Cutting an open chain of 7 sites into fragments: lower bounds in the Hubbard model

The seven sites have one orbital each, and the six bonds are 1–2–…–7. The Hamiltonian is H = −t Σ hᵢⱼ + U Σ nᵢ↑nᵢ↓, where hᵢⱼ = Σσ (c†ᵢσ cⱼσ + h.c.) hops along a bond. Here t = 1 and U = 12, so energies are in units of t.

We bound E₀, the lowest energy of this finite lattice model with six electrons, using interacting pieces of at most four sites.

Bounds are rounded outwards (lower ones down, upper ones up, after a tiny safety margin that can shift even round values). Gaps and percentages come from the printed numbers.

From above, the best determinant found, with Sᶻ = 1, gives −2.121 and a Lanczos vector of spin 0 over 1225 determinants gives E₀ ≤ −3.004, with a hopping energy of −4.09. For a lower bound, put xᵢ = nᵢ − 1 and qᵢ = xᵢ²/2. Since Σxᵢ = −1, the on-site terms equal 12Σqᵢ − 6, and any multiple μ(Σxᵢ + 1) can be subtracted. If H is cut into pieces, E₀ is at least the sum of their lowest eigenvalues, each taken over all electron numbers N and spins S (Anderson's bound).

Start with the bonds. Each term is shared equally among those of the six pieces that contain it. Here μ = −5.4, which leaves a constant of −0.6. Like pieces share a row.

piece | how many | N, S | energy ≥
−h₁₂ + 12q₁ + 6q₂ + 5.4x₁ + 2.7x₂ | 2 | 1, 1/2 | −0.562
−h₂₃ + 6(q₂ + q₃) + 2.7(x₂ + x₃) | 4 | 1, 1/2 | −0.701

So E₀ ≥ −0.6 − 2×0.562 − 4×0.701 = −4.528. The pieces' ground states disagree: ⟨q₂⟩ is 0.250 in {2, 3} but 0.287 in {1, 2} (the symmetry-averaged trial state has 0.077). Moving a little of a term to the piece where it contributes the higher energy raises the sum.

The next table tunes the shares, then adds a free-electron piece that spans the whole graph (its minimum is −Σ|one-electron levels|), and then lets overlapping pieces trade terms Sᵢ·Sⱼ, xᵢxⱼ and longer hops that cancel in the sum. Each entry has its own tuned μ. A piece that lies inside a larger one is dropped.

pieces | how many | sites in each | equal | tuned | free piece | trades | gap/hopping energy | seconds
bonds | 6 | 2 | −4.127 | −4.110 | −4.110 | −4.110 | 27% | 0.2
stars (a site and its neighbours) | 5 | 3 | −3.521 | −3.274 | −3.274 | −3.272 | 6.6% | 0.6
connected sets of four | 4 | 4 | −3.419 | −3.093 | −3.093 | −3.086 | 2.0% | 0.7

For the connected sets of four, the three steps remove 79%, 0% and 2% of the equal shares' gap.

Here is a whole certificate on the connected sets of four, with the shares from the column “trades” rounded. Here μ = −4.61, which leaves a constant of −1.39. Copies are images under the symmetry (1↔7, 2↔6, 3↔5). A piece's slack is its mean in the symmetry-averaged trial state less its bound.

piece | copies | N, S | energy ≥ | slack
−h₁₂ − 0.85h₂₃ − 0.02h₂₄ − 0.65h₃₄ + 12q₁ + 11.44q₂ + 8.37q₃ + 2.95q₄ + 4.61x₁ + 4.45x₂ + 3.1x₃ + 0.95x₄ + 0.34x₂x₃ − 0.32x₂x₄ − 1.32x₃x₄ − 0.02S₂·S₃ − 0.03S₂·S₄ − 0.13S₃·S₄ | 2 | 2, 0 | −0.627 | 0.022
−0.15h₂₃ + 0.02h₂₄ − 0.13h₃₄ − 0.22h₄₅ + 0.56q₂ + 2.45q₃ + 3.05q₄ + 1.18q₅ + 0.16x₂ + 1.09x₃ + 1.36x₄ + 0.42x₅ − 0.34x₂x₃ + 0.32x₂x₄ + 1.44x₃x₄ − 0.12x₄x₅ + 0.02S₂·S₃ + 0.03S₂·S₄ + 0.14S₃·S₄ − 0.01S₄·S₅ | 2 | 3, 1/2 | −0.226 | 0.023
−0.01x₄ | 1 | free | −0.011 | 0.013

So E₀ ≥ −1.39 − 2×0.627 − 2×0.226 − 0.011 = −3.107. The slacks of all copies add up to 0.103, which is this certificate's gap, and 45% of that lies in the piece on {2, 3, 4, 5} and its image. The best entry in the table of all the cuts gives −3.086 ≤ E₀ ≤ −3.004.